Which excitation classes a density-matrix bound needs: selenoformaldehyde (H₂CSe), (10e, 9o)

The model geometry is planar C2v, with these bond lengths in Å: C–Se 1.74; each C–H 1.10. Angle: H1–C–H2 116°. H is the Coulomb Hamiltonian of 10 electrons in the 9 natural orbitals of a ¹A₁ CASSCF/cc-pVDZ solution, with 16 inner orbitals (9 a₁, 1 a₂, 3 b₁, 3 b₂) kept full. This finite model is defined by its integrals in double precision, and its lower bounds say nothing about the continuum.

Orbitals (C2v labels; main atomic weights):
1 (b₂): Se 4p
2 (a₁): σ(C–H); C 2s 46%, H 1s 40%
3 (b₂): σ(C–H); C 2p 55%, H 1s 44%
4 (a₁): σ(C–Se); Se 4p 46%, C 2p 41%
5 (b₁): π(C–Se); Se 4p 56%, C 2p 43%
6 (b₁): π*(C–Se); C 2p 56%, Se 4p 43%
7 (a₁): σ*(C–Se); Se 4p 44%, C 2s 24%, C 2p 19%
8 (b₂): σ*(C–H); H 1s 54%, C 2p 40%
9 (a₁): σ*(C–H); H 1s 53%, C 2p 21%

The determinant Φ with occupations |222220000⟩ lies at −2438.7987 hartree. E is H's lowest singlet eigenvalue, in millihartree (mEh) from there, and −E will be called the correlation energy. If operators are sorted by whether each index is filled or empty in Φ, which classes tighten the lower bound?

Energy bounds are rounded outwards (lower ones down, upper ones up). The gaps and percentages that follow come from the printed numbers.

⟨H⟩ is linear in the one- and two-electron density matrices (the moments), so its minimum under conditions that every state obeys is a lower bound, here certified in interval arithmetic. The minimizing moments are called the optimum. With annihilators a, occupations n = a†a and their total N, ⟨B†B⟩ ≥ 0 for any linear combination B of monomials aa (D), a†a† (Q) or a†a (G). For aaa (T1) or a†aa (T2), the three-electron terms cancel in ⟨B†B + BB†⟩ ≥ 0. The moments are spin-invariant, and obey the sum rules ⟨X(N − 10)⟩ = ⟨XS_z⟩ = 0 for X = 1 or a†a.

Full CI (1,408 ¹A₁ functions) gives a state Ψ with the leading weights |222220000⟩ 0.916, |222202000⟩ 0.036, |222111100⟩ 0.012, |211220011⟩ 0.0051, |222020200⟩ 0.0044, |220220020⟩ 0.0039 and occupations 1.998, 1.980, 1.976, 1.969, 1.904, 0.098, 0.031, 0.022, 0.022. Ψ proves E ≤ −110.462 and is numerically exact, so a lower bound's gap to that is its own slack. DQG gives E ≥ −128.45 in 0.3 s, a gap of 17.988 mEh, or 16% of the correlation energy.

Write o for an annihilator on the filled orbitals 1, 2, 3, 4 and 5, and v for one on the empty 6, 7, 8 and 9. The column Φ has ⟨B†B⟩, or ⟨B†B + BB†⟩, in Φ for a monomial B on distinct spin orbitals. Moments are uncertified. Barring one class of monomials from the B of DQG gives:
class | monomials | Φ | E ≥ without it | factor on the gap
oo (D) | C(10,2) = 45 | 1 | −131.9 | ×1.19
ov (D) | 10×8 = 80 | 0 | −129.15 | ×1.04
vv (D) | C(8,2) = 28 | 0 | −131.9 | ×1.19
o†o† (Q) | C(10,2) = 45 | 0 | −134.7 | ×1.35
o†v† (Q) | 10×8 = 80 | 0 | −130.7 | ×1.13
v†v† (Q) | C(8,2) = 28 | 1 | −133.7 | ×1.29
o†o (G) | 10×10 = 100 | 0 | −239.9 | ×7.20
o†v (G) | 10×8 = 80 | 0 | −617 | ×28.2
v†o (G) | 8×10 = 80 | 1 | −603 | ×27.4
v†v (G) | 8×8 = 64 | 0 | −189.6 | ×4.40

Without vv, the optimum violates D, for example on orbitals 5 [π(C–Se)], 6 [π*(C–Se)] and 7 [σ*(C–Se)]. Take B₁ = a₅↓a₅↑, B₂ = a₆↓a₆↑ and B₃ = a₇↓a₇↑.
rounded mean of | Ψ | optimum
B₁†B₁ = n₅↑n₅↓ | 0.9427 | 0.9384
B₂†B₂ = n₆↑n₆↓ | 0.0400 | 0.0488
B₃†B₃ = n₇↑n₇↓ | 0.0065 | 0.0082
B₁†B₂ = a†₅↑a†₅↓a₆↓a₆↑ | −0.1892 | −0.1992
B₁†B₃ = a†₅↑a†₅↓a₇↓a₇↑ | −0.0178 | −0.0558
B₂†B₃ = a†₆↑a†₆↓a₇↓a₇↑ | 0.0052 | −0.0008
For B = B₁ + 3B₂ + 3B₃, the last column gives ⟨B†B⟩ = 0.9384 + 9×0.0488 + 9×0.0082 − 6×0.1992 − 6×0.0558 − 18×0.0008 = −0.0930, against 0.2128 in Ψ.

Without o†o†, the optimum violates Q, for example on orbitals 3 [σ(C–H)], 5 [π(C–Se)] and 6 [π*(C–Se)]. Take B₁ = a†₆↑a†₆↓, B₂ = a†₅↑a†₅↓ and B₃ = a†₃↑a†₃↓.
rounded mean of | Ψ | optimum
B₁†B₁ = (1−n₆↑)(1−n₆↓) = 1 − n₆↑ − n₆↓ + n₆↑n₆↓ | 0.942 | 0.928
B₂†B₂ = (1−n₅↑)(1−n₅↓) = 1 − n₅↑ − n₅↓ + n₅↑n₅↓ | 0.039 | 0.038
B₃†B₃ = (1−n₃↑)(1−n₃↓) = 1 − n₃↑ − n₃↓ + n₃↑n₃↓ | 0.006 | 0.007
B₁†B₂ = a₆↓a₆↑a†₅↑a†₅↓ = a†₅↑a†₅↓a₆↓a₆↑ | −0.189 | −0.203
B₁†B₃ = a₆↓a₆↑a†₃↑a†₃↓ = a†₃↑a†₃↓a₆↓a₆↑ | −0.006 | −0.060
B₂†B₃ = a₅↓a₅↑a†₃↑a†₃↓ = a†₃↑a†₃↓a₅↓a₅↑ | 0.002 | −0.014
For B = B₁ + 3B₂ + 3B₃, the last column gives ⟨B†B⟩ = 0.928 + 9×0.038 + 9×0.007 − 6×0.203 − 6×0.060 − 18×0.014 = −0.497, against 0.213 in Ψ.

Without o†v, the optimum violates G, for example on orbitals 4 [σ(C–Se)], 5 [π(C–Se)], 6 [π*(C–Se)] and 7 [σ*(C–Se)]. Take B₁ = a†₆↑a₅↑, B₂ = a†₅↓a₆↓ and B₃ = a†₄↑a₇↑.
rounded mean of | Ψ | optimum
B₁†B₁ = n₅↑(1−n₆↑) = n₅↑ − n₅↑n₆↑ | 0.949 | 0.837
B₂†B₂ = (1−n₅↓)n₆↓ = n₆↓ − n₅↓n₆↓ | 0.046 | 0.109
B₃†B₃ = (1−n₄↑)n₇↑ = n₇↑ − n₄↑n₇↑ | 0.013 | 0.103
B₁†B₂ = a†₅↑a₆↑a†₅↓a₆↓ = a†₅↑a†₅↓a₆↓a₆↑ | −0.189 | −0.292
B₁†B₃ = a†₅↑a₆↑a†₄↑a₇↑ = −a†₄↑a†₅↑a₇↑a₆↑ | 0.041 | 0.278
B₂†B₃ = a†₆↓a₅↓a†₄↑a₇↑ = −a†₄↑a†₆↓a₇↑a₅↓ | −0.012 | 0.003
For B = B₁ + 2B₂ − 2B₃, the last column gives ⟨B†B⟩ = 0.837 + 4×0.109 + 4×0.103 − 4×0.292 − 4×0.278 − 8×0.003 = −0.619, against 0.361 in Ψ.

Now add one three-index class to DQG. An eigenvalue is the least value of a condition's mean square over B with coefficients of norm 1, here at the DQG optimum (– if above −10⁻⁵).
class | monomials | Φ | eigenvalue | E ≥ | gap closed
ooo (T1) | C(10,3) = 120 | 1 | – | −128.45 | 0%
oov (T1) | C(10,2)×8 = 360 | 0 | −0.0055 | −124.43 | 22%
ovv (T1) | 10×C(8,2) = 280 | 0 | −0.0070 | −125.18 | 18%
vvv (T1) | C(8,3) = 56 | 1 | – | −128.45 | 0%
o†oo (T2) | 10×C(10,2) = 450 | 0 | −0.0041 | −127.98 | 2.6%
o†ov (T2) | 10×10×8 = 800 | 0 | −0.0067 | −123.84 | 26%
o†vv (T2) | 10×C(8,2) = 280 | 1 | – | −128.45 | 0%
v†oo (T2) | 8×C(10,2) = 360 | 1 | – | −128.45 | 0%
v†ov (T2) | 8×10×8 = 640 | 0 | −0.0050 | −124.73 | 21%
v†vv (T2) | 8×C(8,2) = 224 | 0 | −0.00046 | −128.44 | 0.1%

Within o†ov, the DQG optimum violates T2, for example on orbitals 2 [σ(C–H)], 5 [π(C–Se)] and 9 [σ*(C–H)]. Take B₁ = a†₂↓a₉↑a₅↑ and B₂ = a†₅↓a₉↑a₂↑ (braces are anticommutators).
rounded mean of | Ψ | DQG
{B₁†, B₁} = (1−n₂↓)n₅↑n₉↑ + n₂↓(1−n₅↑)(1−n₉↑) = n₂↓ − n₂↓n₅↑ − n₂↓n₉↑ + n₅↑n₉↑ | 0.0493 | 0.0524
{B₂†, B₂} = n₂↑(1−n₅↓)n₉↑ + (1−n₂↑)n₅↓(1−n₉↑) | 0.0036 | 0.0003
{B₁†, B₂} = −[n₉↑ + (1−n₉↑)]a†₅↑a†₅↓a₂↓a₂↑ = −a†₅↑a†₅↓a₂↓a₂↑ | −0.0054 | −0.0120
In the last column the cross term's size exceeds the Cauchy–Schwarz limit √(0.0524×0.0003) = 0.0040. For B = B₁ + 3B₂, ⟨B†B + BB†⟩ = 0.0524 + 9×0.0003 − 6×0.0120 = −0.0169, against 0.0493 in Ψ. Alone, this 2×2 block gives E ≥ −128.39, closing 0.3% of the gap.

Two classes in the same B also bring their cross terms. The best six of the 21 pairs within T1 or T2:
pair | their separate shares | E ≥ | gap closed
o†oo with v†ov | 2.6% and 21% | −119.67 | 49%
o†ov with v†vv | 26% and 0.1% | −119.91 | 47%
o†ov with v†ov | 26% and 21% | −120.56 | 44%
oov with ovv | 22% and 18% | −120.65 | 43%
o†ov with v†oo | 26% and 0% | −121.08 | 41%
ooo with ovv | 0% and 18% | −121.41 | 39%

Across o†oo and v†ov, the DQG optimum violates T2, for example on orbitals 2, 3 [σ(C–H)], 5 [π(C–Se)] and 8, 9 [σ*(C–H)]. Take B₁ = a†₅↓a₃↓a₂↑, B₂ = a†₉↓a₈↓a₅↑ and B₃ = a†₂↓a₅↑a₃↓, with {B₁†, B₂} = 0.
rounded mean of | Ψ | DQG
{B₁†, B₁} = n₂↑n₃↓(1−n₅↓) + (1−n₂↑)(1−n₃↓)n₅↓ = n₅↓ + n₂↑n₃↓ − n₂↑n₅↓ − n₃↓n₅↓ | 0.0488 | 0.0515
{B₂†, B₂} = n₅↑n₈↓(1−n₉↓) + (1−n₅↑)(1−n₈↓)n₉↓ | 0.0110 | 0.0127
{B₃†, B₃} = (1−n₂↓)n₃↓n₅↑ + n₂↓(1−n₃↓)(1−n₅↑) | 0.0092 | 0.0037
{B₁†, B₃} = [n₃↓ + (1−n₃↓)]a†₂↑a†₂↓a₅↓a₅↑ = a†₂↑a†₂↓a₅↓a₅↑ | 0.0054 | 0.0120
{B₂†, B₃} = −[n₅↑ + (1−n₅↑)]a†₂↓a†₈↓a₉↓a₃↓ = −a†₂↓a†₈↓a₉↓a₃↓ | −0.0064 | −0.0066
For B = B₁ − B₂ − 3B₃, the last column gives ⟨B†B + BB†⟩ = 0.0515 + 0.0127 + 9×0.0037 − 6×0.0120 − 6×0.0066 = −0.0141, against 0.0718 in Ψ. Alone, this 3×3 block gives E ≥ −128.39, closing 0.3% of the gap.

Across o†ov and v†vv, the DQG optimum violates T2, for example on orbitals 2, 3 [σ(C–H)], 6 [π*(C–Se)] and 8, 9 [σ*(C–H)]. Take B₁ = a†₈↑a₉↑a₆↑ and B₂ = a†₃↑a₆↑a₂↑.
rounded mean of | Ψ | DQG
{B₁†, B₁} = n₆↑(1−n₈↑)n₉↑ + (1−n₆↑)n₈↑(1−n₉↑) = n₈↑ − n₆↑n₈↑ + n₆↑n₉↑ − n₈↑n₉↑ | 0.0108 | 0.0108
{B₂†, B₂} = n₂↑(1−n₃↑)n₆↑ + (1−n₂↑)n₃↑(1−n₆↑) | 0.0088 | 0.0021
{B₁†, B₂} = −[n₆↑ + (1−n₆↑)]a†₃↑a†₉↑a₈↑a₂↑ = −a†₃↑a†₉↑a₈↑a₂↑ | −0.0064 | −0.0066
In the last column the cross term's size exceeds the Cauchy–Schwarz limit √(0.0108×0.0021) = 0.0048. For B = B₁ + 2B₂, ⟨B†B + BB†⟩ = 0.0108 + 4×0.0021 − 4×0.0066 = −0.0072, against 0.0204 in Ψ. Alone, this 2×2 block gives E ≥ −128.41, closing 0.2% of the gap.

From the best pair, classes are added according to the eigenvalue that they expose at the last optimum.
added | eigenvalue | spin-adapted operators | E ≥ | gap over −E | DQG gap closed | seconds
o†oo, v†ov | −0.0077 | 415 | −119.67 | 8.3% | 49% | 0.8
o†vv | −0.0081 | 525 | −115.24 | 4.3% | 73% | 1.1
o†ov | −0.0030 | 825 | −113.34 | 2.6% | 84% | 2.4
v†oo | −0.00081 | 965 | −112.62 | 2.0% | 88% | 3.3
v†vv | −0.00063 | 1053 | −111.020 | 0.51% | 97% | 5.5
ooo, oov, ovv, vvv | not calculated | 1377 | −111.020 | 0.51% | 97% | 5.6

With 30% of the operators, o†oo and v†ov bring 50% of what all of T1 and T2 bring.